Delsarte–Yudin bounds for 68 pure states on ℂP³ with the long-range repulsion −√r

N = 68 pure states of a system with 4 levels act as classical particles. Unit vectors x and y have the distance r = √(1 − |⟨x,y⟩|²). The energy E sums −√r over all 2278 pairs, and E₀ is its minimum.

Bounds are rounded outwards (lower ones down, upper ones up). Gaps come from the printed bounds, and shares of the gap are rounded so that they add up.

With t = |⟨x,y⟩|², a pair has f(t) = −(1 − t)^(1/4). The zonal polynomials of ℂP³ are P₁ = (4t − 1)/3, P₂ = (15t² − 10t + 1)/6, P₃ = (56t³ − 63t² + 18t − 1)/10, P₄ = (210t⁴ − 336t³ + 168t² − 28t + 1)/15, … By the addition theorem, each structure factor S_k = 1 + (1/34) Σ_pairs P_k(t) is a sum of squares. For h = Σ c_k P_k,
E = 2312 c₀ − 34 h(1) + Σ_pairs (f − h) + 34 Σ_(k≥1) c_k S_k,
so E₀ ≥ 2312 c₀ − 34 h(1) if h ≤ f and c₁, c₂, … ≥ 0.

Where should h touch f? The uniform moments are ⟨t^j⟩ = 1/4, 1/10, 1/20, 1/35, … If S₁ to S_m vanished, a particle's 67 partners would have Σ t^j = 68⟨t^j⟩ − 1 = 16, 29/5, 12/5, 33/35, … up to j = m. Rule m, the Gauss or Radau quadrature for these sums, puts w partners at each root t of a polynomial. As f's derivatives are nonnegative, its Hermite interpolant there is an h ≤ f. Each has c_k ≥ 0, and proves E₀ ≥ 34 Σ w f. The last column is the rule's own 1 + Σ w P_(m+1)(t), which no real configuration can make negative. All entries are calculated from the unrounded t and w.
m | polynomial | t (w) | f(t) | lower bound | S_(m+1)
1 | 67t − 16 | 0.239 (67) | −0.9341 | −2127.8 | −4.9
2 | t(80t − 29) | 0 (22.86), 0.363 (44.14) | −1.000, −0.8936 | −2118.26 | −1.7
3 | 195t² − 100t + 7 | 0.084 (36.91), 0.429 (30.09) | −0.9784, −0.8692 | −2117.101 | 1.1
At m = 4, the rule has a root outside (0, 1). Rule 3 has S₅ = 2.2, S₆ = −0.031, S₇ = 1.1, S₈ = 1.3, S₉ = 0.86.

For an explicit h of degree 3, round the nodes to 0.1, 0.1, 0.4, 0.4 (doubled where h is tangent). Calculated unrounded and shown to 6 decimals, f's divided differences are
order 0: −0.974004, −0.974004, −0.880112, −0.880112
order 1: 0.270557, 0.312973, 0.366713
order 2: 0.141389, 0.179133
order 3: 0.125812
h = −0.974004 + 0.270557(t − 0.1) + 0.141389(t − 0.1)² + 0.125812(t − 0.1)²(t − 0.4)
= −1.000149 + 0.253602t + 0.065902t² + 0.125812t³
= −0.923868 + 0.263592 P₁ + 0.082976 P₂ + 0.022466 P₃.
Here f − h = (t − 0.1)²(t − 0.4)² f⁽⁴⁾(ξ)/24 ≥ 0, h(1) = −0.55483 and E₀ ≥ −2117.12.

Rule 3 violates S₆ ≥ 0. Linear programs go further, with h ≤ f proved in interval arithmetic.
degree | k > 3 held at S_k ≈ 0 | nearest shells t (w) with w ≥ 0.01, uncertified | lower bound | next S_k ≤ −0.002 (k ≤ 16) | seconds
6 | 6 | 0 (0.41), 0.085 (36.59), 0.43 (30) | −2117.099 | – | 0.05

The best of 459 numerical descents has, numerically, 68 inequivalent sites, with t from 0.0002 to 0.557. Its verified energy gives −2117.099 ≤ E₀ ≤ −2116.976. Random positions average −2102.77, so the correlation energy (the amount that the upper bound saves) is 14.21. Relative to the correlation energy, the gap is 76% at degree 1, 9.0% at 2, 0.88% at 3 and 0.87% at 6.

Of the remaining gap of 0.123, Σ (f − h) supplies 58.9% (all shares are uncertified, and from unrounded values). Here the trial's pairs are assigned to the relaxed optimum's nearest shell in t:
r | partners, relaxed | partners, trial | share of gap
0.755 | 30.0 | 29.41 | 45.5%
0.957 | 36.6 | 28.5 | 12.4%
1.000 | 0.41 | 9.09 | 1.0%
The S_k supply 41.1%. Forbidding P_k at degree 6 adds the last column to the relative gap. A 0 means zero within the solvers' tolerance.
k | c_k | relaxed S_k | trial S_k | share of gap | loss
1 | 0.264 | 0 | 1.3×10⁻⁶ | under 0.1% | 891%
2 | 0.0840 | 0 | 0.00036 | 0.8% | 71%
3 | 0.0227 | 0 | 0.012 | 7.8% | 7.4%
4 | 0 | 1.1 | 1.5 | 0% | 0
5 | 0 | 2.2 | 1.4 | 0% | 0
6 | 0.00166 | 0 | 0.71 | 32.5% | 0.012%

No slack term can exceed the gap, so a ground state has every r ≥ 0.21 (by interval bounds on the last f − h; the trial's least is 0.666) and S₁ ≤ 0.123/(34c₁) ≤ 0.014.